Forces and potentials from energy bounds for ¹A₁, ³B₂ and ¹B₂ in BeHe₂⁶⁺ (isosceles triangle with apex angle 150°, R = 1 bohr)

Two electrons move in the continuum around fixed nuclei: He(1) and He(2) are each a distance R from Be, at an angle of 150°, where R = 1. In atomic units Ĥ = h₁ + h₂ + 1/r₁₂, with h = −∇²/2 − 2/r_He(1) − 4/r_Be − 2/r_He(2). Energies omit the nuclear repulsion, 2·8/1 + 4/1.9319 ≈ 18.071. The point group is C2v, with He(1) at (0, 0.97, −0.13), Be at (0, 0, 0.13) and He(2) at (0, −0.97, −0.13). In each of the sectors ¹A₁ (totally symmetric), ³B₂ (transforming like y) and ¹B₂, the levels are E₀ ≤ E₁ ≤ …, with each multiplet counted once. What does an enclosure of E₀ prove about the exact state?

Bounds are rounded outwards (lower ones and ρ down, upper ones up), and the factor 2λ + 2c − s is rounded up. Relative widths come from the printed numbers.

Certified lower bounds on the levels of h include −12.034 (1a₁), −6.880 (1b₂), −6.171 (2a₁), −5.002 (3a₁), −3.484 (2b₂) and −3.122 (3b₂). Their sums bound the levels of Ĥ, as the repulsion is positive. Bazley's projection, 1/r₁₂ ≥ (Q r₁₂ Q)⁻¹ with Q spanned by the pairs of 28 orbitals, restores part of it:

sector | some low configurations without repulsion | Bazley's E₀ ≥ | Bazley's E₁ ≥
¹A₁ | (1a₁)² −24.068, 1a₁ 2a₁ −18.205, 1a₁ 3a₁ −17.036 | −21.924 | −17.047
³B₂ | 1a₁ 1b₂ −18.914, 1a₁ 2b₂ −15.518, 1a₁ 3b₂ −15.156 | −17.908 | −14.771
¹B₂ | 1a₁ 1b₂ −18.914, 1a₁ 2b₂ −15.518, 1a₁ 3b₂ −15.156 | −17.758 | −14.752

A normalized ψ of K correlated Gaussians has λ = ⟨Ĥ⟩ and r = (Ĥ − λ)ψ. Even with half its kinetic energy, h is certified to stay above −22. So with T the electrons' kinetic energy and any s > 0, Ĥ + c ≥ (T + s)/2 for c = 44 + s/2. Given ρ ≤ E₁ and μ ≥ ⟨r|(Ĥ + c)⁻¹|r⟩, the weighted Temple inequality bounds λ − E₀ by ε = μ(ρ + c)/(ρ − λ). Where Bazley's bound on E₀ is closer, ε is the distance to that. The part χ of ψ orthogonal to the exact state lies above ρ and has ⟨χ|Ĥ − E₀|χ⟩ ≤ ε, so ‖χ‖² ≤ b = ε/(ρ − λ) and ⟨χ|T|χ⟩ ≤ τ = 2ε + (2λ + 2c − s)b. By hydrogen's inequality ⟨χ|1/r|χ⟩ ≤ ‖χ‖‖∇χ‖, its 1/r₁₂ is at most √(bτ), and its Σ1/r over both electrons twice that. For an operator A ≥ 0, √⟨A⟩ obeys the triangle inequality, so the exact mean lies between the two values (√⟨ψ|A|ψ⟩ ± √⟨χ|A|χ⟩)², once the larger is divided by 1 − b. Each step is rounded outwards, with μ covering the rounding of λ, and each ± has one more unit in its last digit for the rounding of the root before it.

¹A₁ has ρ = −17.047, s = 10 and c = 49. Some smaller bases give:

K | λ | μ | ε | b | τ | √(T in ψ) ± √τ | exact T
16 | −21.7357 | 0.00934 | 0.0637 | 0.0136 | 0.734 | 3.679 ± 0.858 | [7, 21]
32 | −21.73903 | 0.00108 | 0.00736 | 0.00157 | 0.0847 | 3.680 ± 0.293 | [11.4, 15.9]
64 | −21.739423 | 9.90×10⁻⁵ | 0.000675 | 0.000144 | 0.00777 | 3.6796 ± 0.0883 | [12.8, 14.2]

At K = 128 (9.9 s), λ = −21.7394558 and μ = 6.69×10⁻⁶. Rounding up, ε = 0.0000456, b = 0.0000456/4.6924558 = 9.72×10⁻⁶, τ = 2·0.0000456 + 44.53·9.72×10⁻⁶ = 0.000525 and √(bτ) = 7.15×10⁻⁵.

A | mean in ψ | its root ± √(bound in χ) | exact mean | relative width
T | 13.53944 | 3.6796 ± 0.0231 | [13.36, 13.72] | 2.7%
1/r₁₂ | 2.161109 | 1.47007 ± 0.00847 | [2.136, 2.187] | 2.4%
Σ1/r_He(1) | 2.06163 | 1.4358 ± 0.0121 | [2.026, 2.097] | 3.4%
Σ1/r_Be | 7.29837 | 2.7015 ± 0.0121 | [7.23, 7.37] | 1.9%

³B₂ has ρ = −14.771, s = 10 and c = 49. Some smaller bases give:

K | λ | μ | ε | b | τ | √(T in ψ) ± √τ | exact T
32 | −17.8892 | 0.00208 | 0.0188 | 0.00603 | 0.353 | 3.345 ± 0.596 | [7.5, 15.7]
64 | −17.89005 | 0.000214 | 0.00235 | 0.000754 | 0.0441 | 3.345 ± 0.211 | [9.8, 12.7]
128 | −17.890126 | 2.13×10⁻⁵ | 0.000234 | 7.51×10⁻⁵ | 0.00439 | 3.3448 ± 0.0664 | [10.74, 11.64]

At K = 256 (38 s), λ = −17.8901325 and μ = 4.55×10⁻⁶. Rounding up, ε = 0.0000500, b = 0.0000500/3.1191325 = 1.61×10⁻⁵, τ = 2·0.0000500 + 52.22·1.61×10⁻⁵ = 0.000941 and √(bτ) = 0.000124.

A | mean in ψ | its root ± √(bound in χ) | exact mean | relative width
T | 11.18791 | 3.3448 ± 0.0308 | [10.98, 11.40] | 3.8%
1/r₁₂ | 0.99149 | 0.9957 ± 0.0113 | [0.969, 1.015] | 4.6%
Σ1/r_He(1) | 2.49163 | 1.5785 ± 0.0159 | [2.44, 2.55] | 4.4%
Σ1/r_Be | 5.02576 | 2.2418 ± 0.0159 | [4.95, 5.10] | 3.0%

¹B₂ has ρ = −14.752, s = 10 and c = 49. Some smaller bases give:

K | λ | μ | ε | b | τ | √(T in ψ) ± √τ | exact T
32 | −17.7181 | 0.00239 | 0.0276 | 0.00931 | 0.545 | 3.381 ± 0.740 | [6, 18]
64 | −17.71905 | 0.000242 | 0.00280 | 0.000944 | 0.0553 | 3.381 ± 0.237 | [9.8, 13.2]
128 | −17.719138 | 2.58×10⁻⁵ | 0.000298 | 0.000101 | 0.00591 | 3.3811 ± 0.0770 | [10.9, 12.0]

At K = 256 (36 s), λ = −17.7191467 and μ = 4.23×10⁻⁶. Rounding up, ε = 0.0000489, b = 0.0000489/2.9671467 = 1.65×10⁻⁵, τ = 2·0.0000489 + 52.57·1.65×10⁻⁵ = 0.000966 and √(bτ) = 0.000127.

A | mean in ψ | its root ± √(bound in χ) | exact mean | relative width
T | 11.43158 | 3.3811 ± 0.0312 | [11.22, 11.65] | 3.8%
1/r₁₂ | 1.12394 | 1.0602 ± 0.0114 | [1.099, 1.149] | 4.4%
Σ1/r_He(1) | 2.48095 | 1.5751 ± 0.0161 | [2.43, 2.54] | 4.4%
Σ1/r_Be | 5.08771 | 2.2556 ± 0.0161 | [5.01, 5.17] | 3.1%

The total energy E is E₀ ∈ [λ − ε, λ] plus the centres' own [18.0705, 18.0706]. The virial theorem gives the force on a uniform stretch, −R dE/dR = E + ⟨T⟩:

state | E | E + ⟨T⟩ | dE/dR | the frame tends to
¹A₁ | [−3.6691, −3.6688] | [9.6909, 10.0512] | [−10.06, −9.69] | expand
³B₂ | [0.1803, 0.1805] | [11.1603, 11.5805] | [−11.59, −11.16] | expand
¹B₂ | [0.3513, 0.3515] | [11.5713, 12.0015] | [−12.01, −11.57] | expand

The exact means are ordered (with overlapping ones in braces) as follows.
T: {³B₂, ¹B₂} < ¹A₁
1/r₁₂: ³B₂ < ¹B₂ < ¹A₁
Σ1/r_He(1): ¹A₁ < {¹B₂, ³B₂}
Σ1/r_Be: {³B₂, ¹B₂} < ¹A₁